Is there a gap in a qutrit chain with the moves 01 ↔ 20 and 02 ↔ 10?

Each site of an infinite chain has the states |0⟩, |1⟩, |2⟩, and H = Σhᵢ, where hᵢ acts on 2 consecutive sites as P₁ + P₂ + P₃, with orthogonal projectors on
P₁: 2|01⟩ + |20⟩
P₂: |02⟩ − |10⟩
P₃: |00⟩
Bound Δ, the infimum of the positive spectrum over all finite defects and domain walls between zero-energy states.

All bounds are rounded outwards (lower ones down, upper ones up).

The moves conserve the count N(1) + N(2). Up to period 3, the repeating patterns on which no term acts are 1, 2, 12, 112 and 122.

On 3 sites, h₁+h₂ splits the strings on which it acts into connected classes:
000: 2
001 020 100: [[18,4,0], [4,7,−5], [0,−5,15]]/10, characteristic polynomial (x − 2)(5x² − 10x + 3), eigenvalues (5 − √10)/5, (5 + √10)/5, 2
002 010 200: [[15,−5,0], [−5,13,4], [0,4,12]]/10, characteristic polynomial (x − 2)(10x² − 20x + 9), eigenvalues (10 − √10)/10, (10 + √10)/10, 2
011 201 220: [[4,2,0], [2,5,2], [0,2,1]]/5, eigenvalues 0, 3/5, 7/5
012 202 210: [[8,4,0], [4,7,−5], [0,−5,5]]/10, characteristic polynomial x(10x² − 20x + 9), eigenvalues 0, (10 − √10)/10, (10 + √10)/10
021 101 120: [[5,−5,0], [−5,13,4], [0,4,2]]/10, characteristic polynomial x(5x² − 10x + 3), eigenvalues 0, (5 − √10)/5, (5 + √10)/5
022 102 110: [[1,−1,0], [−1,2,−1], [0,−1,1]]/2, eigenvalues 0, 1/2, 3/2

On 4 sites, h₁+h₂+h₃ has these lowest classes:
0011 0201 0220 1001 1020 1100: [[18,4,0,0,0,0], [4,15,4,−5,0,0], [0,4,7,0,−5,0], [0,−5,0,23,4,0], [0,0,−5,4,12,−5], [0,0,0,0,−5,15]]/10, characteristic polynomial (x − 1)(x − 2)(500x⁴ − 3000x³ + 5895x² − 4110x + 557), eigenvalues 0.176, 1, 1.27, 1.83, …
0211 1011 1201 1220: [[5,−5,0,0], [−5,13,4,0], [0,4,10,4], [0,0,4,2]]/10, characteristic polynomial x(x − 1)(25x² − 50x + 11), eigenvalues 0, (5 − √14)/5, 1, (5 + √14)/5
0221 1021 1101 1120: [[5,−5,0,0], [−5,10,−5,0], [0,−5,13,4], [0,0,4,2]]/10, characteristic polynomial x(x − 1)(20x² − 40x + 7), eigenvalues 0, (10 − √65)/10, 1, (10 + √65)/10

Lower bounds. Let εₘ be the least nonzero level of m consecutive terms with open ends. Terms more than 1 apart commute, so their products are ≥ 0, and ‖h‖ ≤ 1. Squaring the block and adding its translates, as Knabe did, then gives Δ ≥ (mεₘ − 1)/(m − 1), which no length below makes positive. A semidefinite program also looks for a γ for which H² − γH splits into positive m-term pieces and positive distant products, so Δ ≥ γ.
m | largest matrix | εₘ ≥ | in the class of | unknowns in the program | γ | seconds
2 | 3 | 0.3675 | 001 | 3 | fails (≈ −0.029) | 0.01
3 | 6 | 0.1761 | 0011 | 25 | fails (≈ −0.0013) | 0.03
4 | 10 | 0.0990 | 00111 | 153 | none | 0.07
5 | 20 | 0.0620 | 001111 | – | not run | 0.06
6 | 35 | 0.0420 | 0011111 | – | not run | 0.1
7 | 70 | 0.0302 | 00111111 | – | not run | 0.3

Upper bounds. H maps a finite defect in such patterns only to other shapes and positions of it, and any positive level among these is at least Δ (z is the Bloch phase per step, tried at ±1). A search of hundreds of defects for low levels gave these examples:
- …222 0 111… only hops, in steps of 1. On it 5H = 5 + 2z + 2z⁻¹. At z = −1 this is 1/5.
- …1212 0 2121… and …2121 0 1212… form a closed class, which travels in steps of 2. On it 10H = [[7,4−5z⁻¹], [4−5z,13]]. At z = −1 the lowest level is (10 − 3√10)/10 ≤ 0.05132.
- …111 0 222… only hops, in steps of 1. On it 2H = 2 − z − z⁻¹. Its rank is 0 at z = 1 but 1 at z = −1. So a band rises continuously from zero, as about 0.50 times the squared change in wave number.

Hence Δ = 0, and no block of any length could give a positive bound.